TM gap above band 4 of a centred rectangular photonic crystal of round rods, with plane group cm

Light in the plane of an infinite crystal obeys −∇²E = (2πν)² εE, for the field perpendicular to the plane, where ν is 1 over the vacuum wavelength. The cell is spanned by perpendicular vectors of lengths 1 and 1.25, with the extra translation (1/2, 1/2). With centres in fractional coordinates, ε = 4 in discs of radius 0.09 centred at (0.2, 3/4) and (0.3, 1/4); ε = 4 in a disc of radius 0.07 centred at (0, 0); and ε = 1 elsewhere. Bound max ν₄(k) and min ν₅(k) over the Brillouin zone.

Bounds, including that on |k|, are rounded outwards (lower ones down, upper ones up). So are the percentages that bound gap/midgap, which come from the printed bounds on ν.

Wave vectors are listed in the reciprocal basis, so exp(2πi G·r) is periodic for integers G = (h, j) with h + j even, and |G|² = h² + 0.64j². The discs fill f = 4×π×0.09²/1.25 ≈ 0.08143 and 2×π×0.07²/1.25 ≈ 0.02463 of the cell. So ε has mean 1.318 and Fourier coefficients 3 × Σ f F S, where F = 2J₁(x)/x at x = 2π|G| × radius, and S is the mean of exp(−2πi G·r) over the centres. These are the first few, with each entry calculated from unrounded values:

G | G² | x | F | S | coefficient
(1, 1) | 1.64 | 0.72, 0.56 | 0.936, 0.961 | 0.309i, 1 | 0.071 + 0.071i
(0, 2) | 2.56 | 0.90, 0.70 | 0.901, 0.939 | −1, 1 | −0.151
(2, 0) | 4 | 1.13, 0.88 | 0.848, 0.906 | −0.809, 1 | −0.101
(2, 2) | 6.56 | 1.45, 1.13 | 0.760, 0.850 | 0.809, 1 | 0.213
(1, 3) | 6.76 | 1.47, 1.14 | 0.753, 0.845 | −0.309i, 1 | 0.062 − 0.057i
(3, 1) | 9.64 | 1.76, 1.37 | 0.661, 0.784 | −0.809i, 1 | 0.058 − 0.131i
(0, 4) | 10.24 | 1.81, 1.41 | 0.643, 0.772 | 1, 1 | 0.214

Write [g] for a function's matrix in the kept plane waves. Ritz's method, with [ε], gives upper bounds. By Cauchy–Schwarz, multiplication by a positive g is at least the operator that is [1/g]⁻¹ on those waves and 0 on the rest. Apply that to g = c − ε, with a constant c > 4. The omitted waves then decouple and see ε = c. So replacing [ε] by c − [1/g]⁻¹ gives lower bounds, so long as each omitted wave has |k + G|² ≥ cν².

Symmetry and time reversal leave 1/4 of the zone, a quadrilateral with corners Γ = (0, 0), (0, 1), (41/50, 0) and (9/50, 1). There |k| ≤ 0.820, so c = (least omitted |G| − 0.820)²/1.59², rounded down, serves up to ν = 1.59. Where a coarse search puts the edges:

waves | next G² | c | ν₄ at about (0.410, 0) | ν₅ at Γ | time
17 | 9.64 | 2.06 | ≤ 1.203, no lower bound | ≤ 1.245, no lower bound | 5 ms
41 | 23.04 | 6.26 | [1.136, 1.176] | [1.213, 1.242] | 13 ms
131 | 66.56 | 21.3 | [1.1663, 1.1702] | [1.2366, 1.2387] | 89 ms
349 | 179.84 | 62.7 | [1.16900, 1.16971] | [1.23803, 1.23841] | 1.1 s

With 349 waves, the symmetry points and corners have:

k | vacuum ν² | ν₄ | ν₅
Γ | 0, 41/25 (×4) | [1.165, 1.166] | [1.238, 1.239]
(1/2, 1/2) | 0.41 (×2), 1.69 (×2), 2.41 (×2) | [1.124, 1.126] | [1.351, 1.353]
(0, 1) | 16/25 (×2), 1 (×2), 89/25 (×4) | [0.927, 0.928] | [1.494, 1.496]
(41/50, 0) | 0.67 (×3), 1.39, 3.23 (×2) | [1.008, 1.010] | [1.466, 1.468]

The quadratic form is convex in k. So on a triangle, the top Ritz value in the centre's four lowest states is greatest at a corner, and bounds ν₄ from above. Five triangles give ν₄ ≤ 1.3340:

corners | its ν there
Γ, (0, 1/2), (9/100, 1/2) | 1.2778, 1.0804, 1.0860
Γ, (1/2, 1/2), (9/50, 1) | 1.3340, 1.2033, 1.0742
Γ, (41/50, 0), (1/2, 1/2) | 1.2841, 1.1950, 1.1745
(0, 1/2), (0, 1), (9/100, 1/2) | 1.0665, 0.9297, 1.0757
(9/100, 1/2), (0, 1), (9/50, 1) | 1.0806, 0.9308, 1.0122

For ν₅, take the lower-bound form, replace it by its tangent in k at the centre, and add a large penalty, of rank four, on its own four lowest states there. The least eigenvalue is then at most ν₅², and concave in k, so it's least at a corner. Five triangles give ν₅ ≥ 1.1054:

corners | its ν there
Γ, (0, 1), (9/100, 1/2) | 1.1317, 1.4483, 1.3296
Γ, (41/100, 0), (1/2, 1/2) | 1.1427, 1.3607, 1.2809
Γ, (1/2, 1/2), (9/50, 1) | 1.1054, 1.2715, 1.3901
(9/100, 1/2), (0, 1), (9/50, 1) | 1.3051, 1.4863, 1.4581
(41/100, 0), (41/50, 0), (1/2, 1/2) | 1.3616, 1.3958, 1.2633

Now bisect the worst cell repeatedly, each half keeping its parent's bound if that is better.

triangles | max ν₄ ≤ | min ν₅ ≥ | gap/midgap ≥ | time
2 + 2 | 1.3713 | 1.0709 | not proved | 0.7 s
5 + 5 | 1.3340 | 1.1054 | not proved | 2.3 s
20 + 20 | 1.1924 | 1.2282 | 2.9% | 11 s
80 + 80 | 1.1725 | 1.2380 | 5.4% | 44 s
240 + 80 | 1.1720 | 1.2380 | 5.4% | 61 s

So 1.1720 < ν < 1.2380 has no TM mode. Conversely ν₄ ≥ 1.1711 at about (0.336, 0.016) and ν₅ ≤ 1.23841 at Γ, which encloses both edges and limits the ratio to 5.6%. Before rounding, the cutoff's uncertainty in those two levels makes up 88% of the enclosures' combined width. Those two Ritz states hold 53% and 11% of their electric energy where ε = 4.

With 143 waves and other sizes:

radius | max ν₄ | min ν₅
0.075, 0.055 | [1.228, 1.236] | [1.259, 1.262]
0.085, 0.065 | [1.184, 1.192] | [1.245, 1.248]
0.095, 0.075 | [1.154, 1.160] | [1.224, 1.228]
0.105, 0.085 | [1.128, 1.134] | [1.197, 1.202]

Raising ε anywhere lowers every frequency, so 1.192 < ν < 1.224 stays free of TM modes even if each radius errs independently by up to 0.005.